Quenched free energy of a disordered mixture of dimers and trimers on a chain

Rods of two and three sites cover part of an infinite chain without overlapping. A step adds a site, with weight u if a dimer starts there, v if a trimer does, or w if it is empty. Steps are independently of type A with (u, v) = (1, 5) or B with (u, v) = (5, 1), equally likely, and w = 1 throughout. Bound γ = lim ⟨ln Z⟩/N = −βf per step.

Bounds are rounded outwards (lower ones down, upper ones up), and the gaps between them come from the printed numbers.

The state is how many further sites are already covered, 0, 1 or 2. From the old state (row) to the new (column), the transfer matrices are A = [1 1 5; 1 0 0; 0 1 0] and B = [1 5 1; 1 0 0; 0 1 0].

By Jensen, averaging Z itself bounds γ from above: (1/2)A + (1/2)B = [1 3 3; 1 0 0; 0 1 0] has the characteristic polynomial λ³ − λ² − 3λ − 3 and top eigenvalue 2.5987, so γ ≤ 0.9551. Multiplying each type's matrix by some c > 0 only adds ⟨ln c⟩ to γ, but can improve this annealed bound (Morita). Annealing shifts the types' frequencies to 0.449 and 0.551, and c = (5, 4) counters that. It gives [9 25 29; 9 0 0; 0 9 0]/2, with eigenvalue 11.5618, and subtracting (1/2) ln 5 + (1/2) ln 4 leaves γ ≤ 0.9499. Such weights on runs of 2, 3 and 4 steps give 0.94974, 0.949544 and 0.949494. From below, ln Z is convex in the entries' logarithms, so each entry may be replaced by its geometric mean: [1 2.2361 2.2361; 1 0 0; 0 1 0] has eigenvalue 2.3537, and γ ≥ 0.8559.

End the product of matrices with the column e = (3, 1, 1), which doesn't change γ. A step M after the k steps W multiplies Z by a weighted mean of the ratios of WMe's components to We's, whatever came earlier. So the mean logarithms of the least and greatest ratio bound γ.
k = 0: Ae = (9, 3, 1): 1 to 3; Be = (9, 3, 1): 1 to 3. So ln 1 ≤ γ ≤ ln 3, or 0.000 ≤ γ ≤ 1.099.
k = 1: AAe = (17, 9, 3): 17/9 to 3; ABe = (17, 9, 3): 17/9 to 3; BAe = (25, 9, 3): 25/9 to 3; BBe = (25, 9, 3): 25/9 to 3. So (1/2) ln(17/9) + (1/2) ln(25/9) ≤ γ ≤ ln 3, or 0.828 ≤ γ ≤ 1.099.
k = 2: AAAe = (41, 17, 9): 17/9 to 3; AABe = (41, 17, 9): 17/9 to 3; ABAe = (49, 25, 9): 25/9 to 3; ABBe = (49, 25, 9): 25/9 to 3; BAAe = (65, 17, 9): 17/9 to 3; BABe = (65, 17, 9): 17/9 to 3; BBAe = (73, 25, 9): 25/9 to 3; BBBe = (73, 25, 9): 25/9 to 3. So 0.828 ≤ γ ≤ 1.099.
k = 3: AAAAe = (103, 41, 17): 17/9 to 103/41; AAABe = (103, 41, 17): 17/9 to 103/41; AABAe = (119, 49, 25): 25/9 to 119/41; AABBe = (119, 49, 25): 25/9 to 119/41; ABAAe = (127, 65, 17): 17/9 to 13/5; ABABe = (127, 65, 17): 17/9 to 13/5; ABBAe = (143, 73, 25): 25/9 to 73/25; ABBBe = (143, 73, 25): 25/9 to 73/25; BAAAe = (135, 41, 17): 17/9 to 41/17; BAABe = (135, 41, 17): 17/9 to 41/17; BABAe = (183, 49, 25): 25/9 to 49/17; BABBe = (183, 49, 25): 25/9 to 49/17; BBAAe = (159, 65, 17): 17/9 to 13/5; BBABe = (159, 65, 17): 17/9 to 13/5; BBBAe = (207, 73, 25): 25/9 to 73/25; BBBBe = (207, 73, 25): 25/9 to 73/25. So 0.828 ≤ γ ≤ 0.998.

Gaps are relative to the plain annealed bound's excess over the last row's midpoint, 0.0056.
k | sequences | γ ≥ | γ ≤ | gap | time
3 | 16 | 0.828 | 0.998 | 3036% | <0.01 s
4 | 32 | 0.927 | 0.998 | 1268% | <0.01 s
5 | 64 | 0.927 | 0.968 | 732% | <0.01 s
6 | 128 | 0.935 | 0.960 | 446% | <0.01 s
7 | 256 | 0.945 | 0.957 | 214% | <0.01 s
8 | 512 | 0.9458 | 0.9521 | 113% | <0.01 s
10 | 2,048 | 0.9486 | 0.9506 | 36% | <0.01 s
12 | 8,192 | 0.94922 | 0.94977 | 9.8% | 0.05 s
14 | 32,768 | 0.94939 | 0.94955 | 2.9% | 0.2 s
16 | 131,072 | 0.949454 | 0.949500 | 0.82% | 0.5 s
18 | 524,288 | 0.949471 | 0.949485 | 0.25% | 2 s

The periodic chain AB = [2 10 1; 1 5 1; 1 0 0] grows at 0.9894 per step, above γ. Long pure stretches, with eigenvalues 2.3403 and 2.8662, give 0.9516, above γ.